Four bosons in a double well, in one dimension

Four bosons (ħ = m = 1) move in the continuum on the whole line, in the potential v(x) = −6.5 exp(−(x + 1)²) − 6 exp(−(x − 1)²). They have the Rydberg-dressed repulsion w(r) = 2/[1 + (r/2)⁶]. E is the lowest level, and E′ the second level.

Bounds, including those on v and orbital energies, are rounded outwards (lower ones down, upper ones up). Gaps come from the printed numbers.

Cutting the line at ±14 with Neumann conditions can only lower E, and v ≥ −0.001 outside. With one, two, three or four particles out there, their repulsion dropped and the rest bounded as below, the energy is at least −11.339 − 0.001 = −11.340, −9.077 − 2 × 0.001 = −9.079, −5.345 − 3 × 0.001 = −5.348 or −4 × 0.001 = −0.004. So a lower bound for |x| < 14 holds on the whole line, up to −11.340.

Inside the cuts, orbitals 1 to 3 have energies of at least −5.345, −4.679, −2.903. Dropping w gives E ≥ −4 × 5.345 = −21.380.

A preliminary trial state gives E ≤ −12.24. Bazley's inequality w ≥ P[P(w + c)⁻¹P]⁻¹P − c holds for any projection P and shift c > 0. If P keeps the orbital products with energy under the cutoff −12.24 + 6c, all others stay at or above −12.24, and a finite matrix gives the bound. Projected singly, the pairs in the orbitals (1,1,1,1), even or odd under exchange, would trade means for harmonic means:
pair | number | ⟨w⟩ | 1/⟨1/(w + 0.15)⟩ − 0.15
(1,1) even | 6 | 1.817 | 1.611
First order is about −21.380 + 6 × 1.817 ≈ −10.478. The cutoff −11.34 keeps 181 states and gives −12.286. The best trial state's main configurations in the first eight orbitals have these uncertified weights.
orbitals | energy | in that matrix's lowest state | in the best trial state
(1,1,1,1) | −4 × 5.345 = −21.380 | 0.2400 | 0.2473
(1,1,1,2) | −3 × 5.345 − 4.679 = −20.714 | 0.2312 | 0.2337
(1,1,1,3) | −3 × 5.345 − 2.903 = −18.938 | 0.1814 | 0.1809
(1,2,2,2) | −5.345 − 3 × 4.679 = −19.382 | 0.0909 | 0.0877
(1,1,2,3) | −2 × 5.345 − 4.679 − 2.903 = −18.272 | 0.0574 | 0.0553
(2,2,2,2) | −4 × 4.679 = −18.716 | 0.0485 | 0.0462
(1,1,3,3) | −2 × 5.345 − 2 × 2.903 = −16.496 | 0.0378 | 0.0366
all others | – | 0.1128 | 0.1123

Rayleigh–Ritz with walls at ±14 gives upper bounds, and gaps are relative to w's effect, 9.12.
c | cutoff | Neumann states | lower | upper | gap | time
0.15 | −11.34 | 181 | −12.286 | −12.256 | 0.33% | 0.13 s
0.5 | −9.24 | 463 | −12.272 | −12.258 | 0.15% | 0.29 s
1 | −6.24 | 1425 | −12.2642 | −12.2596 | 0.050% | 1.7 s
So −12.2642 ≤ E ≤ −12.2596. The trial state has ⟨Σw⟩ ≈ 7.38 and largest natural occupations 3.133, 0.856, 0.007, 0.003, with 2.11 and 1.89 particles nearest to x = −1 and 1.

The same method encloses the other state.
state | bound without w (inside the cuts) | main orbitals and weight | lower | upper | minus E
second level | −20.714 | (1,2,2,2), 28% | −11.4727 | −11.4653 | [0.7869, 0.7989]

Other repulsions give:
w | E | E′ − E (≥ 0 by definition)
0.2/[1 + (r/2)⁶] | [−20.30318, −20.30314] | [0.66383, 0.66393]
0.5/[1 + (r/2)⁶] | [−18.75602, −18.75575] | [0.70744, 0.70796]
1/[1 + (r/2)⁶] | [−16.3680, −16.3660] | [0.7759, 0.7805]
3/[1 + (r/2)⁶] | [−9.529, −9.440] | [0, 0.090]